Sharing the kinetic energy among the terms of the potential −0.5/r^(3/2) + 10r + r^(3/2) in four dimensions

In the continuum in four dimensions, H = −∇² + V(r) (ħ = 1, mass ½), with V(r) = −0.5/r^(3/2) + 10r + r^(3/2). Bound the lowest level E for ℓ = 0, ℓ = 2 and ℓ = 4 by splitting H into three one-term problems. Errors, in brackets, are relative to the kinetic energy.

Bounds are rounded outwards (lower ones down, upper ones up), and the scaled levels ε are rounded down. Errors come from the printed numbers.

Give each term a share x of T = −∇². The lowest level of a sum is at least the sum of the lowest levels, which by scaling are 0.0625ε/x³ for −0.5/r^(3/2), 10^(2/3) x^(1/3) ε for 10r and x^(3/7) ε for r^(3/2). Each ε is the level for coefficients of unit size. It depends on λ, where the centrifugal term is (λ² − ¼)/r². Validated node counts bound ε from below. The best shares make ⟨T⟩ equal in the pieces' own ground states. Next, λ²/r² can have its own shares y, so that a piece's kinetic part is proportional to x(−d²/dr² − 1/(4r²)) + yλ²/r², and its own λ is λ√(y/x). The best y make the pieces agree on ⟨1/r²⟩ too. Moments are uncertified, as is a piece's slack, which is its energy in the true state minus its lowest level. Errors are measured from the middle of the true level's interval.

For ℓ = 0, λ = 1, and the true level has 13.22406 < E < 13.22407, ⟨T⟩ ≈ 5.38 and ⟨1/r²⟩ ≈ 2.98. With ε = −0.0178006, 2.87209 and 3.49335, equal shares give −0.030 + 9.243 + 2.182, or E ≥ 11.39 (34%), and ⟨T⟩ ≈ 0.270, 9.24 and 2.80. Shares 0.157, 0.738 and 0.105 give −0.2875 + 12.0471 + 1.3297, or E ≥ 13.08 (2.7%), with ⟨T⟩ ≈ 5.49, 5.44 and 5.43, and ⟨1/r²⟩ ≈ 4.11, 2.89 and 2.79. With both kinds of share:
term | x | y | own λ | ε | level | ⟨1/r²⟩ | share of slack
−0.5/r^(3/2) | 0.041 | 0.224 | 2.3374 | −0.000280486 | −0.2544 | 2.97 | 88%
10r | 0.829 | 0.6851 | 0.90908 | 2.77878 | 12.1164 | 2.99 | 3%
r^(3/2) | 0.13 | 0.0909 | 0.83620 | 3.23955 | 1.3513 | 2.99 | 9%
This sums to E ≥ 13.213 (0.21%), so y removes 92% of the error. The radial function exp(−½(r/b)²) has ⟨H⟩ ≈ 2/b² − 0.453201/b^(3/2) + 13.2934b + 1.60836b^(3/2). At b = 0.611 that is 5.3573 − 0.9489 + 8.1223 + 0.7681, so E ≤ 13.299 (1.4%). The radial function exp(−½(r/b)^1.6) has ⟨H⟩ ≈ 1.2273188/b² − 0.334694/b^(3/2) + 16.93587b + 2.33496b^(3/2). At b = 0.478 that is 5.37157 − 1.01276 + 8.09535 + 0.77165, so E ≤ 13.2259 (0.034%).

For ℓ = 2, λ = 3, and the true level has 22.955740 < E < 22.955741, ⟨T⟩ ≈ 8.23 and ⟨1/r²⟩ ≈ 0.709. With ε = −0.0000746152, 4.65816 and 6.4089, equal shares give −0.0001 + 14.991 + 4.002, or E ≥ 18.99 (48%), and ⟨T⟩ ≈ 0.00113, 15.0 and 5.15. Shares 0.0361, 0.8179 and 0.146 give −0.0991 + 20.2200 + 2.8096, or E ≥ 22.930 (0.31%), with ⟨T⟩ ≈ 8.24, 8.24 and 8.25, and ⟨1/r²⟩ ≈ 0.820, 0.709 and 0.698. With both kinds of share:
term | x | y | own λ | ε | level | ⟨1/r²⟩
−0.5/r^(3/2) | 0.0068 | 0.0419 | 7.4469 | −0.000000468736 | −0.093171 | 0.708
10r | 0.8232 | 0.8171 | 2.9889 | 4.64923 | 20.224734 | 0.709
r^(3/2) | 0.17 | 0.141 | 2.7322 | 6.0336 | 2.823377 | 0.709
This sums to E ≥ 22.95494 (0.0097%), so y removes 97% of the error. The radial function r² exp(−½(r/b)^1.7) has ⟨H⟩ ≈ 2.54818815/b² − 0.15514/b^(3/2) + 24.242865b + 3.8801587b^(3/2). At b = 0.556 that is 8.242936 − 0.374207 + 13.479033 + 1.608650, so E ≤ 22.95642 (0.0083%).

For ℓ = 4, λ = 5, and the true level has 30.854959 < E < 30.854960, ⟨T⟩ ≈ 10.9 and ⟨1/r²⟩ ≈ 0.370. With ε = −0.00000449113, 6.14867 and 9.1124, equal shares give −8×10⁻⁶ + 19.79 + 5.69, or E ≥ 25.4 (50%), and ⟨T⟩ ≈ 0.0000682, 19.8 and 7.32. Shares 0.0167, 0.8173 and 0.166 give −0.0603 + 26.6834 + 4.2208, or E ≥ 30.843 (0.11%), with ⟨T⟩ ≈ 10.8, 10.9 and 10.9, and ⟨1/r²⟩ ≈ 0.405, 0.371 and 0.367. With both kinds of share:
term | x | y | own λ | ε | level | ⟨1/r²⟩
−0.5/r^(3/2) | 0.003 | 0.0183 | 12.349 | −0.0000000251163 | −0.058140 | 0.371
10r | 0.807 | 0.8187 | 5.0361 | 6.17386 | 26.679721 | 0.370
r^(3/2) | 0.19 | 0.163 | 4.6311 | 8.62504 | 4.233071 | 0.370
This sums to E ≥ 30.85465 (0.0028%), so y removes 97% of the error. The radial function r⁴ exp(−½(r/b)^1.7) has ⟨H⟩ ≈ 3.5759668/b² − 0.1011185/b^(3/2) + 31.03417b + 5.568609b^(3/2). At b = 0.573 that is 10.891413 − 0.233130 + 17.782579 + 2.415342, so E ≤ 30.8563 (0.012%).